Bose–Bose mixture on the rectangular lattice at filling 3/4 + 1/4

Each site of the infinite rectangular lattice holds any number of bosons a and b, with n = n_a + n_b. A site has 2 horizontal bonds and 2 vertical bonds.
H = −Σ_horizontal K_ij − 2 Σ_vertical K_ij + Σ u_i, with K_ij = a_i†a_j + ¼b_i†b_j + h.c. and u = 15n_a(n_a − 1) + 15n_b(n_b − 1) + 45n_a n_b.
Bound e, the lowest energy per site at mean density ⟨n_a⟩ = 3/4 and ⟨n_b⟩ = 1/4.

Bounds and percentage ranges are rounded outwards (lower ends down, upper ends up), and the tail's coefficients down. Gaps and other percentages come from the printed numbers.

Anderson's bound writes H as a sum of overlapping cluster Hamiltonians h, each at least its lowest level. A chemical potential handles the density: replacing u by v = u − 1.79n_a − 3.75n_b shifts e by −2.28. Each h conserves N = Σ n, so small N can be diagonalized (levels at or near the minimum are rounded down, to certified floors). For the tail of large N, h is bounded by a sum of one-site floors, since K_ij ≤ κ_i + κ_j with κ = n_a + ¼n_b, and minimizing over the composition gives u ≥ 15n² − 15n. Of the coefficients of n_a and n_b, the lower is used for n.
A horizontal bond has h = −K₁₂ + (1/6)(v₁ + v₂). On |a, a⟩, |a², 0⟩ (symmetrized) it is [−179/300, −2; −2, 1321/300]. For N = 0…2 the lowest levels, with their (N_a, N_b), are 0, −1.298 (1, 0), −1.2996 (0, 2). For whole n the floor is 2.5n² − 3.7984n ≥ 3n − 4.2984 on each end, so h ≥ 3N − 8.5968, which is at least 0.4032 from N = 3 on.
A vertical bond has 2 times the h of a horizontal bond.
So e ≥ 2.28 − 1.2996 − 2.5992 ≥ −1.619.

For the star of bonds around a site, let h be 0.73u − 9.35n_a − 10.21n_b at the centre, plus the mean of 0.06u − 0.52n_a − 0.54n_b − K over its 2 horizontal neighbours, plus the mean of 0.21u − 2.27n_a − 2.34n_b − 2K over its 2 vertical neighbours. For N = 0…8 the lowest levels, with their (N_a, N_b), are 0, −10.227 (0, 1), −11.449 (1, 1), −12.594 (0, 3), −12.876 (1, 3), −13.1416 (0, 5), −12.817 (6, 0), −12.226 (7, 0), −11.246 (8, 0), and none is below −9.947 from there to N = 11. For whole n the floor is 10.95n² − 23.3n ≥ 2n − 14.35 on the centre, 0.45n² − 1.21n ≥ 2n − 5.64 on each of 2 tips and 1.575n² − 3.71n ≥ 2n − 5.12 on each of 2 tips, so h ≥ 2N − 35.87, which is at least −11.87 from N = 12 on. The stars add up to H with u replaced by u − 12.14n_a − 13.09n_b, so e ≥ 12.3775 − 13.1416 ≥ −0.765.

Trial states bound e from above. The best Gutzwiller product of one-site states that was found without phase separation has n = 1. On-site energy 0 and hopping 0 give e ≤ 0.000. Products of clusters of 2 sites, holding 1/2 of the vertical bonds, give −0.200. Those of 3 sites, holding 2/3 of the vertical bonds, give −0.269. Separating the species, each at density 1, in a Mott state dressed with particle–hole pairs, gives 3/4 × (−0.623) + 1/4 × (−0.041), or e ≤ −0.477.

In the table, a cluster's bonds first have equal weights within a class, each with its share of its ends. Then each u, n_a, n_b and bond gets its own weight. The chemical potential is optimized for every entry. Sectors up to the listed N are certified one by one, on symmetric states, which hold the lowest level by Perron–Frobenius. Gaps from the reweighted bounds to −0.477 are relative to T = 0.925, the size of the retained hopping energy in the phase-separated state.
clusters | sites | N ≤ | states in the largest sector | e ≥ (equal) | e ≥ (reweighted) | gap | seconds
bonds | 2, 2 | 18 | 50 | −1.616 | −1.616 | 123% | 0.9
pairs of adjacent bonds of one class | 3, 3 | 6 | 52 | −1.199 | −1.111 | 69% | 0.3
4-rings | 4 | 8 | 313 | −1.041 | −1.041 | 61% | 0.2
stars | 5 | 11 | 7480 | −0.854 | −0.763 | 31% | 15

Once averaged over the lattice's symmetries, a state has the same ⟨n⟩, ⟨u⟩ and ⟨K⟩ throughout each class, and reweighting exploits that. The optimum of the equally weighted stars has these uncertified averages:
part | averages | its best share of the class's u or K
α: 1 site of degree 4 | ⟨n⟩ = 1.00, ⟨u⟩ = 1.28 | 0.73
β: 2 sites of degree 1 | ⟨n⟩ = 1.00, ⟨u⟩ = 0.42 | 0.06
γ: 2 sites of degree 1 | ⟨n⟩ = 1.00, ⟨u⟩ = 0.75 | 0.21
2 horizontal bonds α–β | ⟨K⟩ = 0.48 | 1.00
2 vertical bonds α–γ | ⟨K⟩ = 0.67 | 1.00
After reweighting, ⟨u⟩ = 1.02 on sites, ⟨K⟩ = 0.52 on horizontal bonds and ⟨K⟩ = 0.63 on vertical bonds. Leaving the weights of n or of u unoptimized gives −0.800 or −0.854. With all weights free, also making equivalent sites agree on every P(n) up to n = 4 adds nothing visible. At the reweighted optimum (−0.763) the 5-site cluster has N = 5. Thus −0.763 ≤ e ≤ −0.477, and the Gutzwiller bound is too high by 51% to 83% of T.

With the hopping scaled by s, using reweighted 4-rings:
s | e ≥ | Gutzwiller e ≤
1/4 | −0.064 | 0.000
1/2 | −0.258 | 0.000
3/4 | −0.584 | 0.000
5/4 | −1.624 | −0.102
3/2 | −2.316 | −0.462
2 | −3.948 | −1.630
As e is concave in s, the true hopping energy at s = 1 is at least (−3.948 + 0.477)/1 = −3.471 and at most (−0.477 + 0.064)/0.75 < −0.550.